The Neumann gap of a polyomino of 21 squares

· · · A · ·
B C D E · ·
F G H I · ·
· J K L M N
O P Q R S ·
T U · · · ·

With ∂ψ/∂n = 0 on the boundary of these 21 unit squares, the continuum −∇² has λ₁ = 0. Bound λ₂. Where is its eigenfunction steepest?

Bounds are rounded outwards (lower ones down, upper ones up). Widths come from the printed bounds.

Let m be the mean of ψ on a square. Over adjacent pairs, Σ(m − m′)² ≤ ∫|∇ψ|², and the variance within the squares is at most ∫|∇ψ|²/π². Adding the variances between and within them gives 1/λ₂ ≤ 1/a + 1/π², where a is the gap of the squares' graph Laplacian.

Dropping BF, CG, EI, JK, KL, PQ, QR, RS and TU leaves a tree. Join every pair of squares by its path. By Cauchy–Schwarz, 21/a is at most the largest total length of the paths through one link.

link | smaller side | sizes | each side's summed distances to it | total length
GH | FGJOPTU | 7, 14 | 14, 31 | 7×14 + 14×14 + 7×31 = 511
HI | ILMNRS | 6, 15 | 11, 35 | 6×15 + 15×11 + 6×35 = 465
GJ | JOPTU | 5, 16 | 8, 46 | 5×16 + 16×8 + 5×46 = 438
IL | LMNRS | 5, 16 | 6, 50 | 5×16 + 16×6 + 5×50 = 426
JP | OPTU | 4, 17 | 4, 62 | 4×17 + 17×4 + 4×62 = 384
DH | ABCDE | 5, 16 | 6, 41 | 5×16 + 16×6 + 5×41 = 381
LM | MNS | 3, 18 | 2, 67 | 3×18 + 18×2 + 3×67 = 291
OP | OT | 2, 19 | 1, 80 | 2×19 + 19×1 + 2×80 = 217
CD | BC | 2, 19 | 1, 60 | 2×19 + 19×1 + 2×60 = 177
DE | AE | 2, 19 | 1, 60 | 2×19 + 19×1 + 2×60 = 177
HK | KQ | 2, 19 | 1, 49 | 2×19 + 19×1 + 2×49 = 155
OT | T | 1, 20 | 0, 99 | 20 + 99 = 119
MN | N | 1, 20 | 0, 86 | 20 + 86 = 106
MS | S | 1, 20 | 0, 86 | 20 + 86 = 106
PU | U | 1, 20 | 0, 82 | 20 + 82 = 102
AE | A | 1, 20 | 0, 79 | 20 + 79 = 99
BC | B | 1, 20 | 0, 79 | 20 + 79 = 99
LR | R | 1, 20 | 0, 71 | 20 + 71 = 91
KQ | Q | 1, 20 | 0, 68 | 20 + 68 = 88
FG | F | 1, 20 | 0, 58 | 20 + 58 = 78

So a ≥ 3/73 and λ₂ ≥ 0.0409. The full Laplacian has the diagonal (1, 2, 3, 3, 3, 2, 4, 4, 3, 3, 4, 4, 3, 1, 2, 4, 3, 3, 2, 2, 2). With 0.234 taken off it, the pivots are 0.766, 1.77, 2.20, 2.31, 1.03, 1.01, 1.44, 1.59, −0.292, 8.01, 5.75, 4.29, 2.53, 0.371, 1.77, 2.96, 2.29, 2.11, 0.294, 1.08, 0.0031. Only I's is negative, so a > 0.234 and λ₂ ≥ 0.228. From above, try a bilinear ψ with these corner values:

  ·   ·   · −17 −17   ·   ·
−11 −11 −11 −14 −15   ·   ·
 −9  −9  −9  −9 −10   ·   ·
 −9  −4  −2  −3  −3  −2  −2
 21  13   7   3   0  −1  −2
 22  20  15   5   1   0   ·
 24  23  22   ·   ·   ·   ·

Summed from A to U, ∫|∇ψ|² = (40 + 24 + 24 + 96 + 156 + 100 + 226 + 256 + 256 + 1102 + 384 + 144 + 28 + 4 + 282 + 520 + 480 + 88 + 12 + 52 + 220)/6 = 749, ∫ψ² = (8950 + 3612 + 3612 + 4206 + 5262 + 2206 + 1408 + 1318 + 1534 + 976 + 246 + 90 + 94 + 112 + 13128 + 7066 + 2256 + 226 + 6 + 17848 + 14506)/36 = 14777/6 and ∫ψ = 5/4. Without its mean, ψ gives λ₂ ≤ 0.305. On triangles of diameter h, Crouzeix–Raviart elements with Liu's correction, and conforming linear ones, give these lower and upper bounds:

h | edges | lower | upper | width/upper | time
1 | 139 | 0.248 | 0.307 | 19% | 10 ms
1/2 | 530 | 0.265 | 0.288 | 8.0% | 30 ms
1/4 | 2068 | 0.2721 | 0.2807 | 3.1% | 60 ms
1/8 | 8168 | 0.2747 | 0.2780 | 1.2% | 0.6 s (also bounding λ₃ to λ₆)

As the last mesh also gives λ₃ ≥ 0.313, the level is simple. An accurate trial state spends these percentages of its kinetic energy in each square, uncertified:

 ·  ·  ·  1  ·  ·
<1  1  2  3  ·  ·
 2  7  5  5  ·  ·
 · 20  8  3  1 <1
 6 18 10  2 <1  ·
 1  5  ·  ·  ·  ·

J, P and Q take 48% of it, on 14% of the area.